Blume–Emery–Griffiths model on the breathing pyrochlore lattice, with J₁, J₂, J₃, K₁, h and D

The infinite breathing pyrochlore lattice has sites (0,0,0), (2,2,0), (2,0,2), (0,2,2), repeated with periods (5,5,0), (5,0,5) and (0,5,5), with metric R² = x² + y² + z². Each site has a spin S = 0 or ±1, and H = Σ J SᵢSⱼ + Σ K Sᵢ²Sⱼ² + Σ D Sᵢ² − Σ h Sᵢ, counting each pair once, with couplings labelled by symmetry class.

class | R² | example | pairs per site
1 | 8 | (0,0,0) to (2,2,0) | 3/2
2 | 18 | (−3,−3,0) to (0,0,0) | 3/2
3 | 38 | (0,0,0) to (5,−3,2) | 6

Bound the ground-state energy per site, E₀, for (J₁, J₂, J₃, K₁, h, D) = (−8, 3, 2, 2, 35, 14), (4, 1, −1, 4, 5, 6), (−3, 1, 2, −2, 17, 3) and (6, 1, 1, 1, 15, −2).

With spatial averages M = ⟨S⟩, Q = ⟨S²⟩, C = ⟨SᵢSⱼ⟩ and X = ⟨Sᵢ²Sⱼ²⟩, the energy per site is E = (3/2)J₁C₁ + (3/2)J₂C₂ + 6J₃C₃ + (3/2)K₁X₁ − hM + DQ. An inequality that holds in every state of a small cluster can be averaged over all the cluster's symmetry images. That makes it a linear constraint on these moments in any configuration, periodic or not. Below, a, b, c, … are the values on a cluster's sites, in order, and brackets give the classes of their pairs. Each step adds a constraint that the last optimum violates, and minimizes E again. The steps were picked from a wider search, with the final certificate known.

For (−8, 3, 2, 2, 35, 14), E = −35M + 14Q − 12C₁ + (9/2)C₂ + 12C₃ + 3X₁. Term by term, E ≥ −127/2 at the moments (M, Q, C₁, C₂, C₃, X₁) = (1, 0, 1, −1, −1, 0).
On the site a (0,0,0), the integer N = a has ⟨N⟩ = M and ⟨N²⟩ = Q, so N(N−1) ≥ 0 gives L₁ = −M + Q ≥ 0. It was −1 at the last optimum; now linear programming gives E ≥ −99/2 at (1, 1, 1, −1, −1, 0).
On (0,0,0), (5,−3,2) [in class 3], (a+b−1)(a+b−2) ≥ 0 gives L₂ = 1 − 3M + Q + C₃ ≥ 0. It was −2; now E ≥ −57/2 at (0, 0, 1, −1, −1, 0).
On (−3,−3,0), (0,0,0) [in class 2], (a+b)(a+b−1) ≥ 0 gives L₃ = −M + Q + C₂ ≥ 0. It was −1; now E ≥ −74/3 at (1/3, 1, 1, −2/3, −1, 0).
On the sites of L₂, (a+b)(a+b−1) ≥ 0 gives L₄ = −M + Q + C₃ ≥ 0. It was −1/3; now E ≥ −95/4 at (1/2, 1, 1, −1/2, −1/2, 0).
On (0,0,0), (2,2,0) [in class 1], −ab + a²b² ≥ 0 in all 3² states, so L₅ = −C₁ + X₁ ≥ 0. It was −1; now E ≥ −83/4 at (1/2, 1, 1, −1/2, −1/2, 1).
On the sites of L₂, −a − b + ab ≥ −1 in all 3² states, so L₆ = 1 − 2M + C₃ ≥ 0. It was −1/2; now E ≥ −39/2 at (1/2, 1/2, 1, 0, 0, 1).
On the sites of L₅, (a−b)(a−b−1) ≥ 0 gives L₇ = Q − C₁ ≥ 0. It was −1/2; now E ≥ −18 at (1, 1, 1, 0, 1, 1).
On the sites of L₃, −a − b + ab ≥ −1 in all 3² states, so L₈ = 1 − 2M + C₂ ≥ 0. It was −1; now E ≥ −15 at (1/2, 1/2, 1/2, 0, 0, 1/2).
On the regular tetrahedron a (0,−3,−3), b (−3,0,−3), c (−3,−3,0), d (0,0,0) [all pairs in class 2], N = a+b+c+d has ⟨N⟩ = 4M and ⟨N²⟩ = 4Q + 12C₂, so (N−2)(N−3) ≥ 0 gives L₉ = 3 − 10M + 2Q + 6C₂ ≥ 0. It was −1; now E ≥ −57/4 at (3/4, 3/4, 3/4, 1/2, 1/2, 3/4).
The certificate is E + 57/4 = (7/2)L₁ + 3L₅ + 12L₆ + 9L₇ + (3/4)L₉, in which no term is negative. From above, a search of periodic cells suggests S = 0 at (0,0,0), (2,2,0), (2,0,2), (0,2,2); otherwise S = +1, with periods (10,0,0), (0,10,0), (0,0,10) (16-site cell). Per cell SᵢSⱼ sums to 18 over 24, 12 over 24 and 48 over 96 pairs, which matches the optimum, so E₀ = −57/4.
Relative to the ordering energy (a uniformly random configuration’s energy minus this one’s), 32/3 + 57/4 = 299/12, the gap went 198%, 141%, 57%, 42%, 38%, 26%, 21%, 15%, 3.0%, 0, and dropping one constraint reopens it to 9.0% (L₅), 17% (L₆), 18% (L₇) or 3.0% (L₉). Dropping just L₁ costs nothing. The simpler choice of S = +1 everywhere has moments (1, 1, 1, 1, 1, 1), so the certificate's nonzero term is L₉ = 1, and it lies (3/4)·1 = 3/4 above the lower bound.

For (4, 1, −1, 4, 5, 6), E = −5M + 6Q + 6C₁ + (3/2)C₂ − 6C₃ + 6X₁. With L₁ to L₉, E ≥ −12 at (0, 0, −1, 0, 1, 0).
On the sites of L₅, (a+b)(a+b−1) ≥ 0 gives L₁₀ = −M + Q + C₁ ≥ 0. It was −1; now E ≥ −17/2 at (−1, 0, −1, −1, 1, 0).
On the sites of L₅, (a+b)(a+b+1) ≥ 0 gives L₁₁ = M + Q + C₁ ≥ 0. It was −2; now E ≥ −29/4 at (0, 1, −1, −5/6, 1, 0).
On (0,0,0), (2,2,0), (5,−3,2) [ab in class 1; ac, bc in 3], 2c² + ab − 2ac − 2bc + a²b² ≥ 0 in all 3³ states, so L₁₂ = 2Q + C₁ − 4C₃ + X₁ ≥ 0. It was −3; now E ≥ −11/4 at (0, 1, −1, −5/6, 1/4, 0).
On the sites of L₉, N = a+b+c+d has ⟨N⟩ = 4M and ⟨N²⟩ = 4Q + 12C₂, so (N−1)(N−2) ≥ 0 gives L₁₃ = 1 − 6M + 2Q + 6C₂ ≥ 0. It was −2; now E ≥ −9/4 at (0, 1, −1, −1/2, 1/4, 0).
On the sites of L₅, ab + a²b² ≥ 0 in all 3² states, so L₁₄ = C₁ + X₁ ≥ 0. It was −1; now E ≥ −3/4 at (2/3, 2/3, 0, 7/18, 1/3, 0).
On the tetrahedron a (−3,−3,0), b (0,0,0), c (2,0,2), d (0,2,2) [bc, bd, cd in 1; ab in 2; ac, ad in 3], N = b+c+d−a has ⟨N⟩ = 2M and ⟨N²⟩ = 4Q + 6C₁ − 2C₂ − 4C₃, so N(N−1) ≥ 0 gives L₁₅ = −M + 2Q + 3C₁ − C₂ − 2C₃ ≥ 0. It was −7/18; now E ≥ −1/2 at (1/4, 1/4, 0, 0, 1/8, 0).
The certificate is E + 1/2 = (1/4)L₃ + (5/8)L₁₂ + (1/2)L₁₃ + (1/8)L₁₄ + (7/4)L₁₅ + (21/4)X₁. Take S = +1 at (5,2,−3), (0,0,0), (−3,5,2), (2,−3,5); otherwise S = 0, with periods (10,0,0), (0,10,0), (0,0,10) (16-site cell). Per cell SᵢSⱼ sums to 0 over 24, 0 over 24 and 12 over 96 pairs, which matches the optimum, so E₀ = −1/2.
Relative to the ordering energy, 20/3 + 1/2 = 43/6, the gap went 160%, 112%, 94%, 31%, 24%, 3.5%, 0, and dropping one constraint reopens it to 27% (L₁₂), 3.5% (L₁₃), 0.39% (L₁₄) or 3.5% (L₁₅). Dropping just L₃ costs nothing. For general couplings the multipliers are (3J₂ + 18J₃ − 4h + 6D)/4 on L₃, (3J₂ − 12J₃ − 2h)/8 on L₁₂, (h − 3J₃ − D)/4 on L₁₃, (12J₁ + 15J₂ + 12J₃ − 10h)/8 on L₁₄, (2h − 3J₂)/4 on L₁₅ and (6K₁ + 6h − 6J₁ − 9J₂)/4 on X₁. Varying h alone, the proof holds for 3 ≤ h ≤ 51/10. Below 3 the structure is beaten by S = 0 everywhere, with moments (0, 0, 0, 0, 0, 0).

For (−3, 1, 2, −2, 17, 3), E = −17M + 3Q − (9/2)C₁ + (3/2)C₂ + 12C₃ − 3X₁. With L₁ to L₁₅, E ≥ −69/4 at (0, 1, 1, −1/2, −1, 1).
On (−5,2,−3), (0,0,0), (−3,5,2) [all pairs in class 3], (a+b+c)(a+b+c−1) ≥ 0 gives L₁₆ = −M + Q + 2C₃ ≥ 0. It was −1; now E ≥ −173/12 at (1/3, 1, 1, −1/6, −1/3, 1).
On a (0,−3,−3), b (7,0,−3), c (5,−5,0), d (2,2,0), e (2,0,2), add these lines, whose means follow the arrows:
  −(a + b + c + e) → −4M
  2(d² + e²) → 4Q
  −2de → −2C₁
  2ce + ac + ae + bc + bd → 6C₃
  −2d²e² → −2X₁
  ab − cd → 0, in a further class 5, with R² = 58
Over 3⁵ states the least sum is −2, so L₁₇ = 1 − 2M + 2Q − C₁ + 3C₃ − X₁ ≥ 0. It was −2/3; now E ≥ −13 at (1/2, 1, 1, 0, 0, 1).
The certificate is E + 13 = (45/8)L₆ + (1/4)L₁₃ + (17/8)L₁₇ + (7/4)(1 − Q) + (19/8)(1 − C₁) + (7/8)(1 − X₁). Take S = −1 at (0,0,0), (2,2,0), (2,0,2), (0,2,2); otherwise S = +1, with periods (10,0,0), (0,10,0), (0,0,10) (16-site cell). Per cell SᵢSⱼ sums to 24 over 24, 0 over 24 and 0 over 96 pairs, which matches the optimum, so E₀ = −13.
Relative to the ordering energy, 2/3 + 13 = 41/3, the gap went 31%, 10%, 0, and dropping one constraint reopens it to 9.4% (L₆) or 10% (L₁₇). Dropping just L₁₃ costs nothing. For general couplings the multipliers are (6h − 9J₂ − 24J₃)/8 on L₆, J₂/4 on L₁₃, (3J₂ + 24J₃ − 2h)/8 on L₁₇, (5J₂ + 24J₃ − 2h − 4D)/4 on (1 − Q), (2h − 12J₁ − 3J₂ − 24J₃)/8 on (1 − C₁) and (2h − 3J₂ − 24J₃ − 12K₁)/8 on (1 − X₁). Varying J₂ alone, the proof holds for 0 ≤ J₂ ≤ 10/3.

For (6, 1, 1, 1, 15, −2), E = −15M − 2Q + 9C₁ + (3/2)C₂ + 6C₃ + (3/2)X₁. With L₁ to L₁₇, E ≥ −57/4 at (1/3, 1, −2/3, −1/6, −1/3, 2/3).
On the sites of L₅, −a² − b² + a²b² ≥ −1 in all 3² states, so L₁₈ = 1 − 2Q + X₁ ≥ 0. It was −1/3; now E ≥ −55/4 at (1/3, 1, −2/3, −1/6, −1/3, 1).
On the regular tetrahedron a (0,0,0), b (2,2,0), c (2,0,2), d (0,2,2), add:
  −3(a + b + c + d) → −12M
  3(a² + b² + c² + d²) → 12Q
  3(ab + ac + ad + bc + bd + cd) → 18C₁
  −(a²b² + a²c² + a²d² + b²c² + b²d² + c²d²) → −6X₁
Over 3⁴ states the least sum is 0, so L₁₉ = −2M + 2Q + 3C₁ − X₁ ≥ 0. It was −5/3; now E ≥ −35/4 at (1/3, 1, −1/9, −1/6, −1/3, 1).
On the regular tetrahedron a (0,−3,−3), b (−3,0,−3), c (−3,−3,0), d (0,0,0), add:
  −(a + b + c + d) → −4M
  ab + ac + ad + bc + bd + cd → 6C₂
Over 3⁴ states the least sum is −2, so L₂₀ = 1 − 2M + 3C₂ ≥ 0. It was −1/6; now E ≥ −26/3 at (1/3, 1, −1/9, −1/9, −1/3, 1).
On a (5,0,−5), b (7,0,−3), c (5,2,−3), d (5,−5,0), e (7,−3,0), f (0,0,0), g (2,2,0), k (5,−3,2), l (2,0,2), add:
  −2(a + d + f) − 4(b + c + e + g + k + l) → −30M
  b² + c² + e² + g² + k² + l² → 6Q
  ab + ac + de + dk + fg + fl → 6C₁
  be + cg + kl → 3C₂
  2(bg + bk + ce + cl + el + gk) + ae + ag + bd + cf + dl + fk → 18C₃
Over 3⁹ states the least sum is −9, so L₂₁ = 3 − 10M + 2Q + 2C₁ + C₂ + 6C₃ ≥ 0. It was −2/3; now E ≥ −8 at (1/2, 1, 0, 0, 0, 1).
The certificate is E + 8 = (23/6)L₁₈ + (7/3)L₁₉ + (1/6)L₂₀ + L₂₁ + (1 − Q). Take S = −1 where x + z ≡ 4 mod 5; otherwise S = +1 (4-site cell). Per cell SᵢSⱼ sums to 0 over 6, 0 over 6 and 0 over 24 pairs, which matches the optimum, so E₀ = −8.
Relative to the ordering energy, −2/3 + 8 = 22/3, the gap went 85%, 78%, 10%, 9.1%, 0, and dropping one constraint reopens it to 41% (L₁₈), 64% (L₁₉), 0.73% (L₂₀) or 9.1% (L₂₁). For general couplings the multipliers are (3h − 3J₁ − 3J₂ − 24J₃)/2 on L₆, (2J₁ − J₂ − 12J₃ + 9K₁ + h)/6 on L₁₈, (2J₁ − J₂ − 12J₃ + h)/6 on L₁₉, (5J₂ + h − J₁ − 12J₃)/12 on L₂₀, (J₁ + J₂ + 12J₃ − h)/4 on L₂₁ and (J₁ + J₂ + 12J₃ − 6K₁ − h − 2D)/2 on (1 − Q). Varying h alone, the proof holds for 15 ≤ h ≤ 17.

The searches whose results were kept took 0.9 s.